Anticommutation bounds for the Kitaev model in a field on a 12-site fragment of the honeycomb lattice

With Pauli matrices X, Y, Z on 12 sites, H is the sum of
XᵢXⱼ on i–j = 1–2, 3–4, 6–9, 7–8, 10–11
YᵢYⱼ on i–j = 1–4, 5–6, 7–10
ZᵢZⱼ on i–j = 3–6, 4–7, 9–10, 11–12
−2Zᵢ on every site
Bound its lowest eigenvalue E₀.

Bounds, including those on the stars' eigenvalues, are rounded outwards (lower ones down, upper ones up). Percentages come from the printed bounds.

The 24 terms alone give E₀ ≥ −12×1 − 12×2 = −36. If strings P anticommute in pairs, (Σ cP)² = Σ c². Split H into such groups, and add up their minima:
  X₁X₂ − 2Z₂ ≥ −√5
  X₃X₄ + Y₁Y₄ − 2Z₄ ≥ −√6
  X₆X₉ + Y₅Y₆ − 2Z₆ ≥ −√6
  X₇X₈ + Y₇Y₁₀ − 2Z₇ ≥ −√6
  X₁₀X₁₁ − 2Z₁₁ ≥ −√5
  the 11 terms left, one by one, ≥ −18
So E₀ ≥ −2×√5 − 3×√6 − 4×1 − 7×2 ≥ −29.821.

Halving some terms between two groups does better:
  0.5X₁X₂ + 0.5Y₁Y₄ − 2Z₁ ≥ −√4.5
  0.5X₁X₂ − 2Z₂ ≥ −√4.25
  0.5X₃X₄ + 0.5Y₁Y₄ − 2Z₄ ≥ −√4.5
  0.5X₃X₄ − 2Z₃ ≥ −√4.25
  0.5X₆X₉ + 0.5Y₅Y₆ − 2Z₆ ≥ −√4.5
  0.5X₆X₉ − 2Z₉ ≥ −√4.25
  0.5X₇X₈ + 0.5Y₇Y₁₀ − 2Z₇ ≥ −√4.5
  0.5X₇X₈ − 2Z₈ ≥ −√4.25
  0.5X₁₀X₁₁ + 0.5Y₇Y₁₀ − 2Z₁₀ ≥ −√4.5
  0.5X₁₀X₁₁ − 2Z₁₁ ≥ −√4.25
  0.5Y₅Y₆ − 2Z₅ ≥ −√4.25
  the 5 terms left, one by one, ≥ −6
So E₀ ≥ −5×√4.5 − 6×√4.25 − 4×1 − 2 ≥ −28.976.

Or split H into stars, each with the field on a site and half of each of its bonds. Their lowest eigenvalues are at least −2.122 for {1}, −2.062 for {2,5,8}, −2.55 for {3,9,11}, −2.599 for {4,6,7,10} and −2.5 for {12}, so E₀ ≥ −28.854.

From above, take a stabilizer state with Z₁ = Z₂ = Z₃ = Z₄ = Z₅ = Z₆ = Z₇ = Z₈ = Z₉ = Z₁₀ = Z₁₁ = Z₁₂ = +1. Then Z₃Z₆ = Z₃·Z₆ = +1 (frustrated), Z₄Z₇ = Z₄·Z₇ = +1 (frustrated), Z₉Z₁₀ = Z₉·Z₁₀ = +1 (frustrated) and Z₁₁Z₁₂ = Z₁₁·Z₁₂ = +1 (frustrated). The other 8 terms average 0, as each anticommutes with one of these (X₁X₂ with Z₁, X₃X₄ with Z₃, X₆X₉ with Z₆, X₇X₈ with Z₇, X₁₀X₁₁ with Z₁₀, Y₁Y₄ with Z₁, Y₅Y₆ with Z₅, Y₇Y₁₀ with Z₇). So E₀ ≤ −12×2 + 4×1 = −20.

A Lanczos vector on 4096 states certifies E₀ ≤ −21.45649. Relative to that upper bound, the groups are 35% off, the stars 34% and the stabilizer state 6.8%. A moment bound minimizes ⟨H⟩ requiring only ⟨O†O⟩ ≥ 0, for O in the span of 1 and:
  the 36 single Paulis (108 moments after symmetry): E₀ ≥ −22.721, 5.9% off
  the 24 terms, knowing only which anticommute (Lovász): E₀ ≥ −28.818, 34% off
  the terms, with their true products (256 moments): E₀ ≥ −21.517, 0.28% off
  + all strings on a site or bond (840 moments, 0.5 s): E₀ ≥ −21.4581, 0.0075% off
  + products of touching terms (1075 moments, 0.7 s): E₀ ≥ −21.45663, <0.001% off

Uncertified means of each type of term:
term | Lovász | last relaxation | a ground state
XX | −0.205 | −0.344 | −0.344
YY | −0.193 | −0.311 | −0.311
ZZ | −0.969 | 0.804 | 0.805
Z | 0.972 | 0.918 | 0.918